One electron on the bare nuclei of C₃H₆O (SMILES C=CCO)

The 10 nuclei of C₃H₆O are fixed by this idealized Z-matrix, in bohr and degrees:
C1
C2 C1 2.55
C3 C2 2.85 C1 127
O4 C3 2.7 C2 112 C1 −10
H5 C1 2.05 C2 121 C3 180
H6 C1 2.05 C2 122 C3 0
H7 C2 2.05 C1 118 H5 0
H8 C3 2.05 C2 110 C1 −130
H9 C3 2.05 C2 110 C1 110
H10 O4 1.85 C3 106 C2 −60
One nonrelativistic electron in ℝ³ has H = −½Δ − Σ Zᵢ/rᵢ in atomic units. We enclose the deepest levels of this ion, C₃H₆O³¹⁺.

Bounds are rounded outwards (lower ones down, upper ones up). Percentages come from the printed numbers.

Near a nucleus Z, the other 9 attract by Φ + U₁ + U₂ + …, where the multipole Uₗ has the angular mean square (Mₗrˡ)²/(2l+1), so M₁ is the field. Its 1s level should be near e = −Z²/2 − Φ. Distances are shown rounded, but all sums use them unrounded.
C1: Φ = 6/2.55 + 6/4.83 + 8/5.43 + 2×1/2.05 + 1/3.95 + 1/6.23 + 1/6.03 + 1/5.29 ≈ 6.811, so e ≈ −24.811. The fields, 0.92 from C2, 0.27 from O4, 0.26 from C3, 0.24 from H5 and 5 more, combine to M₁ = 1.22; M₂ = 0.440 and M₃ = 0.205.
C2: Φ = 6/2.55 + 6/2.85 + 8/4.60 + 1/4.01 + 1/4.03 + 1/2.05 + 2×1/4.04 + 1/4.87 ≈ 7.882, so e ≈ −25.882. The fields, 0.92 from C1, 0.74 from C3, 0.38 from O4, 0.24 from H7 and 5 more, combine to M₁ = 0.936; M₂ = 0.485 and M₃ = 0.235.
C3: Φ = 6/4.83 + 6/2.85 + 8/2.7 + 1/6.68 + 1/5.38 + 1/4.15 + 2×1/2.05 + 1/3.67 ≈ 8.134, so e ≈ −26.134. The fields, 1.1 from O4, 0.74 from C2, 0.26 from C1, 0.24 from H8 and 5 more, combine to M₁ = 1.09; M₂ = 0.303 and M₃ = 0.277.
O4: Φ = 6/5.43 + 6/4.60 + 6/2.7 + 1/7.48 + 1/4.91 + 1/6.42 + 2×1/3.86 + 1/1.85 ≈ 6.183, so e ≈ −38.183. The fields, 0.82 from C3, 0.29 from H10, 0.28 from C2, 0.20 from C1 and 5 more, combine to M₁ = 1.34; M₂ = 0.314 and M₃ = 0.164.

Cutting space into disjoint balls and their exterior, with Neumann conditions, lowers every level. For a nucleus alone in a ball of radius d, the slopes of hydrogen's regular s and p solutions at Zd give floors, in units of Z²: O (d = 1.1) has its first two levels above −0.501×64 and −0.151×64; C (d = 0.9) has its first two levels above −0.504×36 and −0.183×36; H (d = 0.6) has no level under −2.557. In O4's ball the others attract by at most Σ Z/(distance − 1.1) ≈ 6/4.33 + 6/3.50 + 6/1.6 + 1/6.38 + 1/3.81 + 1/5.32 + 2×1/2.76 + 1/0.75, which rounds up to 9.6. The exterior's potential is harmonic, so it is lowest on some ball's surface. For each ball, here are that attraction, the floors under its first two levels, and the floor under the potential on its surface.
ball | others | first | second | surface
C1 | 9.7 | −27.9 | −16.3 | −16.4
C2 | 11.3 | −29.5 | −17.9 | −18.0
C3 | 11.9 | −30.1 | −18.5 | −18.6
O4 | 9.6 | −41.7 | −19.3 | −16.9
H10 (the worst H) | 12.1 | −14.7 | – | −13.8
So at most 4 levels lie under ρ = −19.3, set by O4's second level, and the ground energy is at least −41.7, against −512 for the united atom.

With that count, Temple's lower bound lies about σ²/(−19.3 − e) under the energy of a trial function with variance σ². A plain 1s has σ² ≈ M₁²/Z² + 9M₂²/2Z⁴ + 45M₃²/Z⁶. The factor 1 + Σ Uₗ(1/(lZ²) + r/((l+1)Z)), over l ≤ L, cancels those multipoles and gains about 9M₁²/4Z⁴ + 15M₂²/2Z⁶ + 525M₃²/8Z⁸.
C1: σ² ≈ 1.22²/36 + 0.440²/288 + 0.205²/1037 ≈ 0.042, and with every remainder bounded it is at most 0.043, costing 0.043/5.51 = 0.0078. Polarizing gains 0.0026 + 3.1×10⁻⁵ + 1.6×10⁻⁶, and leaves σ² ≤ 0.0011, 0.00014, 8.0×10⁻⁵ for L = 1, 2, 3.
C2: σ² ≈ 0.936²/36 + 0.485²/288 + 0.235²/1037 ≈ 0.025, and with every remainder bounded it is at most 0.026, costing 0.026/6.58 = 0.0040. Polarizing gains 0.0015 + 3.8×10⁻⁵ + 2.2×10⁻⁶, and leaves σ² ≤ 0.00096, 9.9×10⁻⁵, 2.9×10⁻⁵ for L = 1, 2, 3.
C3: σ² ≈ 1.09²/36 + 0.303²/288 + 0.277²/1037 ≈ 0.033, and with every remainder bounded it is at most 0.034, costing 0.034/6.83 = 0.0050. Polarizing gains 0.0021 + 1.5×10⁻⁵ + 3.0×10⁻⁶, and leaves σ² ≤ 0.00051, 0.00015, 5.2×10⁻⁵ for L = 1, 2, 3.
O4: σ² ≈ 1.34²/64 + 0.314²/910 + 0.164²/5825 ≈ 0.028, and with every remainder bounded it is at most 0.029, costing 0.029/18.9 = 0.0015. Polarizing gains 0.00099 + 2.8×10⁻⁶ + 1.1×10⁻⁷, and leaves σ² ≤ 0.00015, 1.4×10⁻⁵, 8.2×10⁻⁶ for L = 1, 2, 3.

Lehmann's method treats the 4 functions together: if (H−λ)(H−ρ) is negative on the span of m of them, m levels lie between λ and ρ. Terms between sites are bounded by Cauchy–Schwarz. This and Ritz's upper bounds take 0.5 s of interval arithmetic. The table has each level's enclosure without polarization, its widths before rounding as L grows, and the best enclosure.
level | near | L=0 | widths at L=1, 2, 3 | best | width/Φ
1 | O4 | [−38.1843, −38.1827] | 8×10⁻⁶, 7×10⁻⁷, 4×10⁻⁷ | [−38.1837251, −38.1837246] | 8×10⁻⁶%
2 | C3 | [−26.1388, −26.1338] | 7×10⁻⁵, 2×10⁻⁵, 8×10⁻⁶ | [−26.135884, −26.135875] | 0.0001%
3 | C2 | [−25.8860, −25.8820] | 0.0001, 2×10⁻⁵, 6×10⁻⁶ | [−25.883663, −25.883656] | 9×10⁻⁵%
4 | C1 | [−24.8191, −24.8112] | 0.0002, 3×10⁻⁵, 1×10⁻⁵ | [−24.81395, −24.81393] | 0.0003%

The C levels spread over at least 1.32, from C3 up to C1. To more digits C1's e is in [−24.8112959, −24.8112958], so level 4 lies between 0.00263 and 0.00266 below it. The balls' −41.7 was 9.2% too low.